Bottom of the lowest band, from local energies, in a body-centred cubic lattice with space group Im3̄

A particle in the infinite continuum has H = −∇² + V, where

V = −3 C₁
C₁ = cos(3x + y) + cos(3x − y) + cyclic

Lengths are in units of a/2π and energies of (2πħ/a)²/2m, for a cube of side a. Reciprocal vectors G = (h, j, l) have integer entries with h + j + l even, and |G|² = h² + j² + l². Bound the least energy E₀, which is measured from V's mean. “+ cyclic” adds the two images, under x → y → z → x, of all the terms before it in its sum.

Bounds are rounded outwards (lower ones down, upper ones up). Percentages come from the printed numbers.

Term by term, V ≥ v = −(3×6) = −18. To improve on E₀ ≥ −18, write H = (∇ + ∇S)†·(∇ + ∇S) + ε, with S real and periodic. Here ε = V + ∇²S − |∇S|² is the local energy of exp(−S). The first term is nonnegative and annihilates exp(−S), so min ε ≤ E₀ ≤ max ε (Barta).

Build S from C₁. Each symmetrized wave C below has −∇²C = tC, so its coefficient in ∇Cᵢ·∇Cⱼ is that in CᵢCⱼ times (tᵢ + tⱼ − t)/2.

wave | t | size at most
C₁ | 10 | 6
C₂ = cos 2x + cos 2y + cos 2z | 4 | 3
C₃ = cos 3x cos 2y cos z + cyclic | 14 | 3
C₄ = cos 4x cos y cos 3z + cyclic | 26 | 3
C₅ = cos 6x + cos 6y + cos 6z | 36 | 3
C₆ = cos(6x + 2y) + cos(6x − 2y) + cyclic | 40 | 6

C₁² = 3 + C₂ + 4 C₃ + 4 C₄ + C₅ + (1/2) C₆, so |∇C₁|² = 30 + 8 C₂ + 12 C₃ − 12 C₄ − 8 C₅ − 5 C₆

For S = s₁C₁, ε has mean −30 s₁², and its terms include C₁ times −3 − 10 s₁.

The coefficient −0.3 would make ∇²S cancel V. Tuned for a term-by-term estimate, S = −0.17 C₁ gives
ε = −0.867 − 1.3 C₁ − 0.2312 C₂ − 0.3468 C₃ + 0.3468 C₄ + 0.2312 C₅ + 0.1445 C₆.
The waves add up to at most 12.135 in size, so E₀ ≥ −13.01.

Tuned for the true minimum, S = −0.22 C₁ gives
ε = −1.452 − 0.8 C₁ − 0.3872 C₂ − 0.5808 C₃ + 0.5808 C₄ + 0.3872 C₅ + 0.242 C₆.
Subdivision proves −6.29 ≤ ε ≤ 4.1 everywhere.

Since min ε is concave in S, it can be maximized numerically, and then proved by subdivision. The listed waves join S in order of their terms' sizes in the last ε above. The shortfall is measured from the upper end of −3.79 ≤ E₀ ≤ −3.78, which Ritz's method and a Schur complement give in 641 fully symmetric functions (the ground state is positive, so it has that symmetry).

waves in S | rounded coefficient of C₁ | E₀ ≥ | relative shortfall | time
C₁ | −0.22 | −6.29 | 66% | 71 ms
+ C₃, C₄ | −0.22 | −5.96 | 58% | 1.3 s
+ C₂, C₅, C₆ | −0.23 | −4.81 | 27% | 0.8 s

Second-order perturbation theory gives −3²×3/10 ≈ −2.700, which is provably too high, by about 29% of |E₀|.

Scale V by λ, and compare the first row's bound and relative shortfall with those of the Schur complement on the 7 functions of least t, which lowers λV among the rest to a floor proved afresh for each λ. Barta's bounds use the unrounded coefficients.

λ | E₀ at most | floor of λV | rounded coefficient in S | Barta | Schur
0.25 | −0.16944 | −4.5 | −0.075 | −0.507 (199%) | −0.17026 (0.48%)
1 | −3.78 | −18 | −0.22 | −6.29 (66%) | −7.72 (104%)
4 | −41.1 | −72 | −0.50 | −44.0 (7.1%) | −67.4 (64%)
16 | −224.2 | −288 | −1.1 | −227.2 (1.3%) | −314 (40%)

Barta's bound is the higher only at λ = 1, 4 and 16.